Three-index inequalities that P, Q and G leave violated

Example 1: CoCN⁻ with its C–N bond stretched to 1.60 Å (doublet), in the valence orbitals of 6-31G

CoCN⁻, with its C–N bond stretched from 1.17 to 1.60 Å. Its nuclei are fixed at these points, in Å:
Co 0 0 −0.888
C 0 0 0.982
N 0 0 2.582
We keep 19 electrons in 14 localized ROHF/6-31G valence orbitals of the doublet, freeze 22 core electrons and leave out everything beyond the span of the intrinsic atomic orbitals (built on a minimal ANO-RCC basis, with no 4p shell on Co). Filled in Hartree–Fock: 1 = dyz(Co), 2 = dxz(Co), 3 = dx²−y²(Co), 4 = s(Co), 5 = s(C), 6 = σ(C–N), 7 = πx(C–N), 8 = πy(C–N), 9 = s(N). Half filled: 10 = dxy(Co). Empty: 11 = dz²(Co), 12 = σ*(C–N), 13 = πx*(C–N), 14 = πy*(C–N).

H is the Hamiltonian in these orbitals, defined by its integrals rounded to doubles, and E₀ is its lowest doublet energy, in this finite basis and not the continuum. Energies are in millihartree, measured from the Hartree–Fock energy, rounded to −1473.15950 hartree. Hartree–Fock means the solution that our iterations reach, which need not be the lowest. Bounds are proved, rounding errors included, and other numbers are only computed. The bounds are rounded outwards, and the windows between them come from the printed numbers. A solve can stop short of its optimum, usually by under 0.1 millihartree, so two solves of the same program can differ slightly.

A lower bound L comes from a semidefinite program that writes H − L as a sum of squares, plus terms that vanish at this electron number and spin. The P, Q and G conditions supply the squares O†O in which O is a sum of terms a_p a_q (P), of terms a†_p a†_q (Q), or of terms a†_p a_q and a constant (G). The T2′ condition supplies (C + u)†(C + u) + (C + v)(C + v)†, whose three-body parts cancel. Here C is a sum of cubic terms a†_p a_q a_r, and u and v are sums of single annihilators. The T1 condition supplies C†C + CC† with C a sum of terms a_p a_q a_r. We take the state with S_z = S, and call cubic terms doublet or quartet as they change S_z by ½ or 3/2. The quartet part of T2′ has no u or v, so it is plain T2. The dual program minimizes the energy over one- and two-electron density matrices that give the vanishing terms a zero mean and no allowed square a negative one. No real state need have these relaxed density matrices. A square's mean is a quadratic form in its coefficients, so each condition says that this form's matrix has no negative eigenvalue. To write it, we normal-order the terms with respect to Hartree–Fock, and count distinct products of spin-orbital operators as orthonormal.

An upper bound comes from a trial state, for which we try two or more choices of orbitals and starting point, suggested by a rough solve with the whole T2′ doublet, and keep the most promising. Apart from the bound, we compute the state's second-order perturbation correction, from a random sample of its terms if there are too many to sum.

A selected-CI trial state of about 200,000 determinants in localized orbitals gives E₀ ≤ −236.8, and second-order perturbation theory would lower its energy by less than 0.01. P, Q and G give E₀ ≥ −323.7, so the window between the bounds is 86.9 wide.

We show by hand that no state has the relaxed density matrices of P, Q and G. Any C that is cubic in creators and annihilators has {C†, C} = C†C + CC† ≥ 0, and this anticommutator is at most a two-electron operator. To find short C that violate it, we take the terms that weigh most in the lowest eigenvectors of the T1 and T2 matrices, up to 900 for each spin and symmetry, and run a beam search over sums of up to four of them. Here are a few, picked for both violation and variety, with their coefficients rounded to integers. Spin orbitals are written as an orbital's number and a spin, n is a†a, and means are in thousandths. Everything is real, so ⟨{B†, A}⟩ = ⟨{A†, B}⟩.

Inequality 1 is of type T1, on 6 = σ(C–N), 11 = dz²(Co) and 12 = σ*(C–N).
Let C = a12↑ a11↑ a6↑.
{C†, C} = 1 − n6↑ − n11↑ − n12↑ + n6↑ n11↑ + n6↑ n12↑ + n11↑ n12↑
operator | trial state | relaxed
n6↑ | 958.9 | 941.4
n11↑ | 122.0 | 550.9
n12↑ | 33.0 | 47.3
n6↑ n11↑ | 106.1 | 499.4
n6↑ n12↑ | 7.8 | 11.6
n11↑ n12↑ | 3.6 | 19.1
At the relaxed density matrices:
⟨{C†, C}⟩ = 1000 − 941.4 − 550.9 − 47.3 + 499.4 + 11.6 + 19.1 = −9.5
That is negative, where the trial state gives 3.6. Imposing T1 on this triple of orbitals, with every choice of spins, raises the lower bound by 0.16.

Inequality 2 is of type T1, on 5 = s(C), 8 = πy(C–N) and 14 = πy*(C–N).
Let A = a14↓ a8↓ a14↑ and B = a8↓ a5↓ a5↑.
{A†, A} = 1 − n14↑ − n8↓ − n14↓ + n8↓ n14↑ + n14↑ n14↓ + n8↓ n14↓
{B†, B} = 1 − n5↑ − n5↓ − n8↓ + n5↑ n5↓ + n5↑ n8↓ + n5↓ n8↓
{A†, B} = −a†14↑ a†14↓ a5↓ a5↑
operator | trial state | relaxed
n14↑ | 93.76 | 121.55
n8↓ | 928.21 | 910.58
n14↓ | 104.60 | 209.22
n8↓ n14↑ | 44.72 | 51.24
n14↑ n14↓ | 48.73 | 54.40
n8↓ n14↓ | 39.20 | 128.96
a†14↑ a†14↓ a5↓ a5↑ | −35.24 | −64.70
n5↑ | 965.42 | 912.98
n5↓ | 975.47 | 946.02
n5↑ n5↓ | 945.35 | 877.31
n5↑ n8↓ | 896.31 | 840.72
n5↓ n8↓ | 905.48 | 883.47
At the relaxed density matrices:
⟨{A†, A}⟩ = 1000 − 121.55 − 910.58 − 209.22 + 51.24 + 54.40 + 128.96 = −6.75
⟨{B†, B}⟩ = 1000 − 912.98 − 946.02 − 910.58 + 877.31 + 840.72 + 883.47 = 831.92
⟨{A†, B}⟩ = 64.70
Take C = 10A − B. Then ⟨{C†, C}⟩ = −100·6.75 + 831.92 − 20·64.70 = −1137.08.
That is negative, where the trial state gives 781.24. Imposing T1 on these triples of orbitals, with every choice of spins, raises the lower bound by 0.07.

Inequality 3 is of type T2, on 7 = πx(C–N), 8 = πy(C–N) and 14 = πy*(C–N).
Let A = a†7↑ a14↑ a8↓ and B = a†7↓ a14↓ a8↓.
{A†, A} = n7↑ − n7↑ n14↑ − n7↑ n8↓ + n8↓ n14↑
{B†, B} = n7↓ − n7↓ n8↓ − n7↓ n14↓ + n8↓ n14↓
{A†, B} = a†14↑ a†7↓ a14↓ a7↑
operator | trial state | relaxed
n7↑ | 927.2 | 858.8
n7↑ n14↑ | 77.6 | 97.9
n7↑ n8↓ | 878.7 | 803.9
n8↓ n14↑ | 44.7 | 51.2
a†14↑ a†7↓ a14↓ a7↑ | −5.0 | −25.5
n7↓ | 928.2 | 910.6
n7↓ n8↓ | 866.1 | 840.4
n7↓ n14↓ | 87.9 | 176.8
n8↓ n14↓ | 39.2 | 129.0
At the relaxed density matrices:
⟨{A†, A}⟩ = 858.8 − 97.9 − 803.9 + 51.2 = 8.2
⟨{B†, B}⟩ = 910.6 − 840.4 − 176.8 + 129.0 = 22.4
⟨{A†, B}⟩ = −25.5
Take C = A + B. Then ⟨{C†, C}⟩ = 8.2 + 22.4 − 2·25.5 = −20.4.
That is negative, where the trial state gives 19.0. Imposing T2′ on these triples of orbitals, with every choice of spins and any u and v, raises the lower bound by 0.06.

Inequality 4 is of type T2, on 1 = dyz(Co), 2 = dxz(Co), 7 = πx(C–N), 8 = πy(C–N) and 14 = πy*(C–N).
Let A = a†1↑ a14↓ a8↓ and B = a†2↑ a14↓ a7↓.
{A†, A} = n1↑ − n1↑ n8↓ − n1↑ n14↓ + n8↓ n14↓
{B†, B} = n2↑ − n2↑ n7↓ − n2↑ n14↓ + n7↓ n14↓
{A†, B} = −a†2↑ a†8↓ a7↓ a1↑
operator | trial state | relaxed
n1↑ | 974.4 | 915.4
n1↑ n8↓ | 904.3 | 852.6
n1↑ n14↓ | 102.2 | 199.3
n8↓ n14↓ | 39.2 | 129.0
a†2↑ a†8↓ a7↓ a1↑ | −0.3 | 12.2
n2↑ | 974.4 | 915.4
n2↑ n7↓ | 904.3 | 852.6
n2↑ n14↓ | 102.4 | 204.4
n7↓ n14↓ | 87.9 | 176.8
At the relaxed density matrices:
⟨{A†, A}⟩ = 915.4 − 852.6 − 199.3 + 129.0 = −7.5
⟨{B†, B}⟩ = 915.4 − 852.6 − 204.4 + 176.8 = 35.2
⟨{A†, B}⟩ = −12.2
Take C = 3A + B. Then ⟨{C†, C}⟩ = −9·7.5 + 35.2 − 6·12.2 = −105.5.
That is negative, where the trial state gives 121.3. Imposing T2′ on these triples of orbitals, with every choice of spins and any u and v, raises the lower bound by 0.03.

Inequality 5 is of type T1, on 1 = dyz(Co), 2 = dxz(Co), 3 = dx²−y²(Co), 10 = dxy(Co), 11 = dz²(Co) and 13 = πx*(C–N).
Let A = a13↓ a11↓ a2↓, B = a13↓ a3↓ a2↓ and D = a13↓ a10↓ a1↓.
{A†, A} = 1 − n2↓ − n11↓ − n13↓ + n2↓ n11↓ + n2↓ n13↓ + n11↓ n13↓
{B†, B} = 1 − n2↓ − n3↓ − n13↓ + n2↓ n3↓ + n2↓ n13↓ + n3↓ n13↓
{D†, D} = 1 − n1↓ − n10↓ − n13↓ + n1↓ n10↓ + n1↓ n13↓ + n10↓ n13↓
{A†, B} = −a†11↓ a3↓ + n2↓ a†11↓ a3↓ + n13↓ a†11↓ a3↓
{A†, D} = a†2↓ a†11↓ a10↓ a1↓
{B†, D} = a†2↓ a†3↓ a10↓ a1↓
operator | trial state | relaxed
n2↓ | 952.3 | 756.0
n11↓ | 75.1 | 258.9
n13↓ | 104.6 | 209.2
n2↓ n11↓ | 53.0 | 108.0
n2↓ n13↓ | 74.3 | 41.6
n11↓ n13↓ | 12.6 | 76.9
a†11↓ a3↓ | 0.0 | 0.0
n2↓ a†11↓ a3↓ | 4.7 | 39.8
n13↓ a†11↓ a3↓ | −2.7 | −33.1
a†2↓ a†11↓ a10↓ a1↓ | −3.8 | 36.7
n3↓ | 977.0 | 567.6
n2↓ n3↓ | 931.7 | 407.9
n3↓ n13↓ | 101.8 | 123.9
a†2↓ a†3↓ a10↓ a1↓ | −6.9 | −46.6
n1↓ | 952.3 | 756.0
n10↓ | 26.6 | 512.6
n1↓ n10↓ | 14.4 | 353.6
n1↓ n13↓ | 99.7 | 143.4
n10↓ n13↓ | 3.2 | 112.3
At the relaxed density matrices:
⟨{A†, A}⟩ = 1000 − 756.0 − 258.9 − 209.2 + 108.0 + 41.6 + 76.9 = 2.4
⟨{B†, B}⟩ = 1000 − 756.0 − 567.6 − 209.2 + 407.9 + 41.6 + 123.9 = 40.6
⟨{D†, D}⟩ = 1000 − 756.0 − 512.6 − 209.2 + 353.6 + 143.4 + 112.3 = 131.5
⟨{A†, B}⟩ = 0.0 + 39.8 − 33.1 = 6.7
⟨{A†, D}⟩ = 36.7
⟨{B†, D}⟩ = −46.6
Take C = 2A − B − D. Then ⟨{C†, C}⟩ = 4·2.4 + 40.6 + 131.5 − 4·6.7 − 4·36.7 − 2·46.6 = −85.1.
That is negative, where the trial state gives 132.7. Imposing T1 on these triples of orbitals, with every choice of spins, raises the lower bound by 0.03.

Inequality 6 is of type T2, on 2 = dxz(Co), 7 = πx(C–N), 8 = πy(C–N) and 13 = πx*(C–N).
Let A = a†8↑ a13↑ a7↓, B = a†8↓ a13↓ a7↓ and D = a†8↑ a13↑ a2↓.
{A†, A} = n8↑ − n8↑ n13↑ − n7↓ n8↑ + n7↓ n13↑
{B†, B} = n8↓ − n7↓ n8↓ + n7↓ n13↓ − n8↓ n13↓
{D†, D} = n8↑ − n8↑ n13↑ − n2↓ n8↑ + n2↓ n13↑
{A†, B} = a†13↑ a†8↓ a13↓ a8↑
{A†, D} = −n8↑ a†7↓ a2↓ + n13↑ a†7↓ a2↓
{B†, D} = 0
operator | trial state | relaxed
n8↑ | 927.19 | 858.84
n8↑ n13↑ | 77.59 | 97.94
n7↓ n8↑ | 878.69 | 803.90
n7↓ n13↑ | 44.72 | 51.24
a†13↑ a†8↓ a13↓ a8↑ | −5.04 | −25.50
n8↑ a†7↓ a2↓ | 5.06 | 34.46
n13↑ a†7↓ a2↓ | 3.94 | 2.57
n8↓ | 928.21 | 910.58
n7↓ n8↓ | 866.07 | 840.38
n7↓ n13↓ | 39.20 | 128.96
n8↓ n13↓ | 87.88 | 176.83
n2↓ n8↑ | 883.21 | 675.56
n2↓ n13↑ | 87.97 | 80.84
At the relaxed density matrices:
⟨{A†, A}⟩ = 858.84 − 97.94 − 803.90 + 51.24 = 8.24
⟨{B†, B}⟩ = 910.58 − 840.38 + 128.96 − 176.83 = 22.33
⟨{D†, D}⟩ = 858.84 − 97.94 − 675.56 + 80.84 = 166.18
⟨{A†, B}⟩ = −25.50
⟨{A†, D}⟩ = −34.46 + 2.57 = −31.89
Take C = 4A + 3B + D. Then ⟨{C†, C}⟩ = 16·8.24 + 9·22.33 + 166.18 − 24·25.50 − 8·31.89 = −368.13.
That is negative, where the trial state gives 295.66. Imposing T2′ on these triples of orbitals, with every choice of spins and any u and v, raises the lower bound by 0.14.

Now we try longer operators. For each condition below we find the lowest eigenvector of its whole matrix at the relaxed density matrices of P, Q and G. We rank its cubic terms by their squared coefficient times their diagonal element's height above that eigenvalue. We take the highest, with every choice of spins on the same orbitals, and impose the condition on those alone, with any u and v for T2′. The eigenvalues are those of that smaller matrix, in thousandths. A negative eigenvalue is a violation, and any above −0.05 is shown as 0.

T1 doublet:
cubic terms | lowest eigenvalue | fifth | E₀ ≥ | gain
40 | −26.6 | 0 | −323.6 | 0.1
106 | −48.1 | 0 | −323.3 | 0.4
342 | −60.3 | −8.1 | −322.8 | 0.9
836 | −62.2 | −23.6 | −319.2 | 4.5
2548 (all) | −62.2 | −34.0 | −309.5 | 14.2

T1 quartet:
cubic terms | lowest eigenvalue | fifth | E₀ ≥ | gain
20 | −54.7 | 0 | −323.3 | 0.4
60 | −57.5 | 0 | −323.3 | 0.4
728 (all) | −57.8 | −29.5 | −321.1 | 2.6

T2 quartet:
cubic terms | lowest eigenvalue | fifth | E₀ ≥ | gain
20 | −40.6 | 0 | −323.6 | 0.1
60 | −58.0 | 0 | −323.4 | 0.3
200 | −63.8 | −17.3 | −322.9 | 0.8
600 | −64.3 | −27.6 | −321.6 | 2.1
2548 (all) | −64.3 | −39.6 | −310.5 | 13.2

T2′ doublet:
cubic terms | lowest eigenvalue | fifth | E₀ ≥ | gain
48 | −111.8 | 0 | −317.6 | 6.1
102 | −136.9 | 0 | −316.6 | 7.1
378 | −163.1 | −36.1 | −311.5 | 12.2
998 | −176.4 | −57.9 | −297.2 | 26.5
2064 | −179.5 | −64.7 | −271.9 | 51.8
8036 (all) | −179.5 | −145.8 | −256.7 | 67.0

Example 2: TiCN with its Ti–C bond stretched to 3.65 Å (quartet), in the valence orbitals of 6-31G

The definitions and methods carry over from above, with every symbol now referring to this example.

TiCN, with its Ti–C bond stretched from 2.05 to 3.65 Å. Its nuclei are fixed at these points, in Å:
Ti 0 0 −1.59
C 0 0 2.06
N 0 0 3.23
We keep 13 electrons in 14 localized ROHF/6-31G valence orbitals of the quartet, freeze 22 core electrons and leave out everything beyond the span of the intrinsic atomic orbitals (built on a minimal ANO-RCC basis, with no 4p shell on Ti). Filled in Hartree–Fock: 1 = sp(C), 2 = σ(C–N), 3 = πx(C–N), 4 = πy(C–N), 5 = sp(N). Half filled: 6 = s(Ti), 7 = dyz(Ti), 8 = dxz(Ti). Empty: 9 = dxy(Ti), 10 = dx²−y²(Ti), 11 = dz²(Ti), 12 = σ*(C–N), 13 = πx*(C–N), 14 = πy*(C–N).

H is the Hamiltonian in these orbitals, defined by its integrals rounded to doubles, and E₀ is its lowest quartet energy, in this finite basis and not the continuum. Energies are in millihartree, measured from the Hartree–Fock energy, rounded to −940.51610 hartree.

A selected-CI trial state of about 20,000 determinants in localized orbitals gives E₀ ≤ −138.7, and second-order perturbation theory would lower its energy by less than 0.01. P, Q and G give E₀ ≥ −185.9, so the window between the bounds is 47.2 wide.

Inequality 1 is of type T1, on 7 = dyz(Ti), 8 = dxz(Ti) and 11 = dz²(Ti).
Let C = a11↑ a8↑ a7↑.
{C†, C} = 1 − n7↑ − n8↑ − n11↑ + n7↑ n8↑ + n7↑ n11↑ + n8↑ n11↑
operator | trial state | relaxed
n7↑ | 802.7 | 554.8
n8↑ | 802.7 | 554.8
n11↑ | 1.0 | 172.7
n7↑ n8↑ | 802.7 | 185.8
n7↑ n11↑ | 0.3 | 33.1
n8↑ n11↑ | 0.3 | 33.1
At the relaxed density matrices:
⟨{C†, C}⟩ = 1000 − 554.8 − 554.8 − 172.7 + 185.8 + 33.1 + 33.1 = −30.3
That is negative, where the trial state gives 196.9. Imposing T1 on this triple of orbitals, with every choice of spins, raises the lower bound by 0.02.

Inequality 2 is of type T2, on 4 = πy(C–N), 13 = πx*(C–N) and 14 = πy*(C–N).
Let A = a†13↑ a14↑ a4↑ and B = a†13↓ a4↓ a14↑.
{A†, A} = n13↑ − n4↑ n13↑ + n4↑ n14↑ − n13↑ n14↑
{B†, B} = n13↓ + n4↓ n14↑ − n13↓ n14↑ − n4↓ n13↓
{A†, B} = −a†4↑ a†13↓ a4↓ a13↑
operator | trial state | relaxed
n13↑ | 34.6 | 44.6
n4↑ n13↑ | 29.1 | 32.9
n4↑ n14↑ | 5.1 | 2.7
n13↑ n14↑ | 4.6 | 31.4
a†4↑ a†13↓ a4↓ a13↑ | −3.1 | −8.8
n13↓ | 34.1 | 44.3
n4↓ n14↑ | 16.1 | 10.8
n13↓ n14↑ | 9.5 | 26.3
n4↓ n13↓ | 28.7 | 35.7
At the relaxed density matrices:
⟨{A†, A}⟩ = 44.6 − 32.9 + 2.7 − 31.4 = −17.0
⟨{B†, B}⟩ = 44.3 + 10.8 − 26.3 − 35.7 = −6.9
⟨{A†, B}⟩ = 8.8
Take C = A − B. Then ⟨{C†, C}⟩ = −17.0 − 6.9 − 2·8.8 = −41.5.
That is negative, where the trial state gives 11.8. Imposing T2′ on these triples of orbitals, with every choice of spins and any u and v, raises the lower bound by 1.60.

Inequality 3 is of type T1, on 3 = πx(C–N), 4 = πy(C–N), 13 = πx*(C–N) and 14 = πy*(C–N).
Let A = a4↓ a3↓ a14↑, B = a14↓ a4↓ a3↑ and D = a13↓ a4↓ a4↑.
{A†, A} = 1 − n14↑ − n3↓ − n4↓ + n3↓ n14↑ + n4↓ n14↑ + n3↓ n4↓
{B†, B} = 1 − n3↑ − n4↓ − n14↓ + n3↑ n4↓ + n3↑ n14↓ + n4↓ n14↓
{D†, D} = 1 − n4↑ − n4↓ − n13↓ + n4↑ n4↓ + n4↑ n13↓ + n4↓ n13↓
{A†, B} = −a†14↑ a†3↓ a14↓ a3↑
{A†, D} = −a†14↑ a†3↓ a13↓ a4↑
{B†, D} = a†3↑ a†14↓ a13↓ a4↑
operator | trial state | relaxed
n14↑ | 34.6 | 44.6
n3↓ | 969.0 | 943.8
n4↓ | 969.0 | 943.8
n3↓ n14↑ | 26.0 | 21.7
n4↓ n14↑ | 16.1 | 10.8
n3↓ n4↓ | 942.3 | 889.9
a†14↑ a†3↓ a14↓ a3↑ | −3.1 | −8.8
a†14↑ a†3↓ a13↓ a4↑ | 15.1 | 19.3
n3↑ | 968.9 | 917.0
n14↓ | 34.1 | 44.3
n3↑ n4↓ | 947.1 | 875.9
n3↑ n14↓ | 25.6 | 26.3
n4↓ n14↓ | 4.9 | 1.3
a†3↑ a†14↓ a13↓ a4↑ | −8.0 | −14.3
n4↑ | 968.9 | 917.0
n13↓ | 34.1 | 44.3
n4↑ n4↓ | 955.2 | 881.3
n4↑ n13↓ | 25.6 | 26.3
n4↓ n13↓ | 28.7 | 35.7
At the relaxed density matrices:
⟨{A†, A}⟩ = 1000 − 44.6 − 943.8 − 943.8 + 21.7 + 10.8 + 889.9 = −9.8
⟨{B†, B}⟩ = 1000 − 917.0 − 943.8 − 44.3 + 875.9 + 26.3 + 1.3 = −1.6
⟨{D†, D}⟩ = 1000 − 917.0 − 943.8 − 44.3 + 881.3 + 26.3 + 35.7 = 38.2
⟨{A†, B}⟩ = 8.8
⟨{A†, D}⟩ = −19.3
⟨{B†, D}⟩ = −14.3
Take C = 3A − B + D. Then ⟨{C†, C}⟩ = −9·9.8 − 1.6 + 38.2 − 6·8.8 − 6·19.3 + 2·14.3 = −191.6.
That is negative, where the trial state gives 56.1. Imposing T1 on these triples of orbitals, with every choice of spins, raises the lower bound by 1.46.

Inequality 4 is of type T2, on 1 = sp(C), 3 = πx(C–N), 4 = πy(C–N), 6 = s(Ti), 12 = σ*(C–N), 13 = πx*(C–N) and 14 = πy*(C–N).
Let A = a†6↓ a14↑ a4↑, B = a†6↓ a13↑ a3↑ and D = a†6↓ a12↑ a1↑.
{A†, A} = n6↓ + n4↑ n14↑ − n4↑ n6↓ − n6↓ n14↑
{B†, B} = n6↓ + n3↑ n13↑ − n3↑ n6↓ − n6↓ n13↑
{D†, D} = n6↓ + n1↑ n12↑ − n1↑ n6↓ − n6↓ n12↑
{A†, B} = a†4↑ a†14↑ a13↑ a3↑
{A†, D} = a†4↑ a†14↑ a12↑ a1↑
{B†, D} = a†3↑ a†13↑ a12↑ a1↑
operator | trial state | relaxed
n6↓ | 2.01 | 43.93
n4↑ n14↑ | 5.11 | 2.72
n4↑ n6↓ | 1.63 | 43.00
n6↓ n14↑ | 0.56 | 19.04
a†4↑ a†14↑ a13↑ a3↑ | −0.72 | −0.63
a†4↑ a†14↑ a12↑ a1↑ | −0.38 | −2.21
n3↑ n13↑ | 5.11 | 2.72
n3↑ n6↓ | 1.63 | 43.00
n6↓ n13↑ | 0.56 | 19.03
a†3↑ a†13↑ a12↑ a1↑ | −0.38 | −2.21
n1↑ n12↑ | 8.35 | 7.30
n1↑ n6↓ | 1.64 | 30.78
n6↓ n12↑ | 0.07 | 2.86
At the relaxed density matrices:
⟨{A†, A}⟩ = 43.93 + 2.72 − 43.00 − 19.04 = −15.39
⟨{B†, B}⟩ = 43.93 + 2.72 − 43.00 − 19.03 = −15.38
⟨{D†, D}⟩ = 43.93 + 7.30 − 30.78 − 2.86 = 17.59
⟨{A†, B}⟩ = −0.63
⟨{A†, D}⟩ = −2.21
⟨{B†, D}⟩ = −2.21
Take C = 4A + 4B + D. Then ⟨{C†, C}⟩ = −16·15.39 − 16·15.38 + 17.59 − 32·0.63 − 8·2.21 − 8·2.21 = −530.25.
That is negative, where the trial state gives 137.29. Imposing T2′ on these triples of orbitals, with every choice of spins and any u and v, raises the lower bound by 0.79.

Inequality 5 is of type T1, on 7 = dyz(Ti), 8 = dxz(Ti), 9 = dxy(Ti), 10 = dx²−y²(Ti) and 11 = dz²(Ti).
Let A = a10↑ a9↑ a7↑, B = a11↑ a10↑ a8↑ and D = a11↑ a9↑ a7↑.
{A†, A} = 1 − n7↑ − n9↑ − n10↑ + n7↑ n9↑ + n7↑ n10↑ + n9↑ n10↑
{B†, B} = 1 − n8↑ − n10↑ − n11↑ + n8↑ n10↑ + n8↑ n11↑ + n10↑ n11↑
{D†, D} = 1 − n7↑ − n9↑ − n11↑ + n7↑ n9↑ + n7↑ n11↑ + n9↑ n11↑
{A†, B} = −a†7↑ a†9↑ a11↑ a8↑
{A†, D} = −a†10↑ a11↑ + n7↑ a†10↑ a11↑ + n9↑ a†10↑ a11↑
{B†, D} = a†8↑ a†10↑ a9↑ a7↑
operator | trial state | relaxed
n7↑ | 802.7 | 554.8
n9↑ | 197.2 | 464.5
n10↑ | 197.2 | 464.4
n7↑ n9↑ | 0.0 | 220.1
n7↑ n10↑ | 0.0 | 222.7
n9↑ n10↑ | 197.2 | 49.0
a†7↑ a†9↑ a11↑ a8↑ | 0.0 | 30.8
a†10↑ a11↑ | 0.0 | 0.0
n7↑ a†10↑ a11↑ | 0.0 | −30.8
n9↑ a†10↑ a11↑ | 0.0 | 0.0
n8↑ | 802.7 | 554.8
n11↑ | 1.0 | 172.7
n8↑ n10↑ | 0.0 | 220.1
n8↑ n11↑ | 0.3 | 33.1
n10↑ n11↑ | 0.6 | 84.8
a†8↑ a†10↑ a9↑ a7↑ | 0.0 | −161.5
n7↑ n11↑ | 0.3 | 33.1
n9↑ n11↑ | 0.6 | 85.2
At the relaxed density matrices:
⟨{A†, A}⟩ = 1000 − 554.8 − 464.5 − 464.4 + 220.1 + 222.7 + 49.0 = 8.1
⟨{B†, B}⟩ = 1000 − 554.8 − 464.4 − 172.7 + 220.1 + 33.1 + 84.8 = 146.1
⟨{D†, D}⟩ = 1000 − 554.8 − 464.5 − 172.7 + 220.1 + 33.1 + 85.2 = 146.4
⟨{A†, B}⟩ = −30.8
⟨{A†, D}⟩ = 0.0 − 30.8 + 0.0 = −30.8
⟨{B†, D}⟩ = −161.5
Take C = A + B + D. Then ⟨{C†, C}⟩ = 8.1 + 146.1 + 146.4 − 2·30.8 − 2·30.8 − 2·161.5 = −145.6.
That is negative, where the trial state gives 0.1. Imposing T1 on these triples of orbitals, with every choice of spins, raises the lower bound by 0.46.

Now we try longer operators.

T2′ doublet:
cubic terms | lowest eigenvalue | fifth | E₀ ≥ | gain
60 | −64.7 | 0 | −185.0 | 0.9
168 | −86.1 | 0 | −183.6 | 2.3
456 | −91.2 | −15.2 | −183.5 | 2.4
1032 | −92.0 | −22.6 | −181.4 | 4.5
8036 (all) | −92.1 | −72.9 | −144.1 | 41.8